Five quantum particles joined as a network of 9 bonds: bounds from springs

Five distinguishable particles of mass 1, except that number 5 has mass 2, move in the three-dimensional continuum at zero total momentum. They are bonded along 12, 14, 15, 23, 24, 25, 34, 35, 45, and H = Σpᵢ²/2mᵢ + Σ_bonds v(r), with ħ = 1. Bound the ground-state energy E for v = ln r and v = r⁶.

Bounds are rounded outwards (lower ones down, upper ones up), and the constants in their formulas in the safe direction. Percentages come from the printed numbers.

If the kinetic energy is at least Σap², with each p conjugate to its bond, then E is at least the sum of the lowest levels e(a) of ap² + v. The naive split divides each particle's 1/2m equally among its bonds. Any springs kr²/2 on the bonds give a split that wastes nothing: if their ground state has ⟨r²⟩ = (3/2)D on a bond, then a = kD²/2 and p = Σₗ⟨rₗ·r⟩pₗ/⟨r²⟩ (optimized Hall–Post). In the tables D, a and e are rounded down in turn, and sums count each bond of a row. For k = 1 the normal modes' z = ω² solve (z − 3)²(z − 5)² = 0, and are 3, 3, 5, 5, so Σω = ΣD ≈ 7.936.
bonds | naive a | D | a
12, 14, 23, 34 | 1/6 + 1/8 = 7/24 | 0.95949 | 0.46031
15, 35 | 1/6 + 1/16 = 11/48 | 0.83349 | 0.34735
24 | 1/8 + 1/8 = 1/4 | 0.89442 | 0.39999
25, 45 | 1/8 + 1/16 = 3/16 | 0.76842 | 0.29523

For v = ln r, scaling gives e(a) ≥ 1.04433 + (ln a)/2. The best springs obey k ∝ 1/D, solved by iteration (0.04 s) and rounded.
bond | naive e | e at k = 1 | tuned k | D | a | e
12 (×4) | 0.4282 | 0.6564 | 0.76 | 1.06671 | 0.43239 | 0.6251
15 (×2) | 0.3076 | 0.5156 | 0.9 | 0.89701 | 0.36208 | 0.5363
24 | 0.3511 | 0.5861 | 0.83 | 0.97823 | 0.39712 | 0.5825
25 (×2) | 0.2073 | 0.4343 | 1 | 0.80808 | 0.32649 | 0.4846
Summing over bonds gives E ≥ 3.0937 (naive), 5.1115 (k = 1) and 5.1247 (tuned k). Parabolas α + 0.678 kr²/2 that touch v lie above it, so envelope theory gives Σα + (3/2)Σω ≤ −2.0038 + 10.9283 × √0.678, and E ≤ 6.9947. A Gaussian with variances sD has ⟨H⟩ ≤ 2.7321/s + 4.5 ln s + 3.0798, so E ≤ 5.3343 at s = 0.607. Write it as exp(−ρ²/4s). Any function of this hyperradius ρ sees at most −0.91070∇² + 9 ln ρ − 7.7168 in 12 dimensions, the operator that reproduces those terms, so E ≤ 5.2732. A sum of 50 Gaussians reaches 5.2223 (7.7 s).
Thus 5.1247 ≤ E ≤ 5.2223. Relative to ⟨T⟩ = 4.5, the three splits fall short by 47%, 2.5% and 2.2%, and the envelope misses by 39%. Tuning the springs closes 12% of the gap left at k = 1.

For v = r⁶, scaling gives e(a) ≥ 4.33859 a^(3/4). The best springs obey k ∝ D², solved by iteration (0.03 s) and rounded.
bond | naive e | e at k = 1 | tuned k | D | a | e
12 (×4) | 1.721 | 2.4245 | 1 | 0.99037 | 0.49041 | 2.5425
15 (×2) | 1.437 | 1.9630 | 0.82 | 0.89869 | 0.33113 | 1.8938
24 | 1.533 | 2.1821 | 0.9 | 0.93968 | 0.39734 | 2.1713
25 (×2) | 1.236 | 1.7376 | 0.73 | 0.84679 | 0.26172 | 1.5875
Summing over bonds gives E ≥ 13.763 (naive), 19.2813 (k = 1) and 19.3039 (tuned k). Parabolas α + 3.64 kr²/2 that touch v lie below it, so envelope theory gives Σα + (3/2)Σω ≥ −7.170 + 11.276 × √3.64, and E ≥ 14.343. A Gaussian with variances sD has ⟨H⟩ ≤ 2.8191/s + 775.05 s³, so E ≤ 20.144 at s = 0.187. Functions of its hyperradius see at most −0.93970∇² + 0.28834 ρ⁶ in 12 dimensions, so E ≤ 19.804. A sum of 50 Gaussians reaches 19.611 (1.7 s).
Thus 19.3039 ≤ E ≤ 19.611. Relative to the best upper bound, the three splits fall short by 30%, 1.7% and 1.6%, and the envelope misses by 27%. Tuning the springs closes 7% of the gap left at k = 1.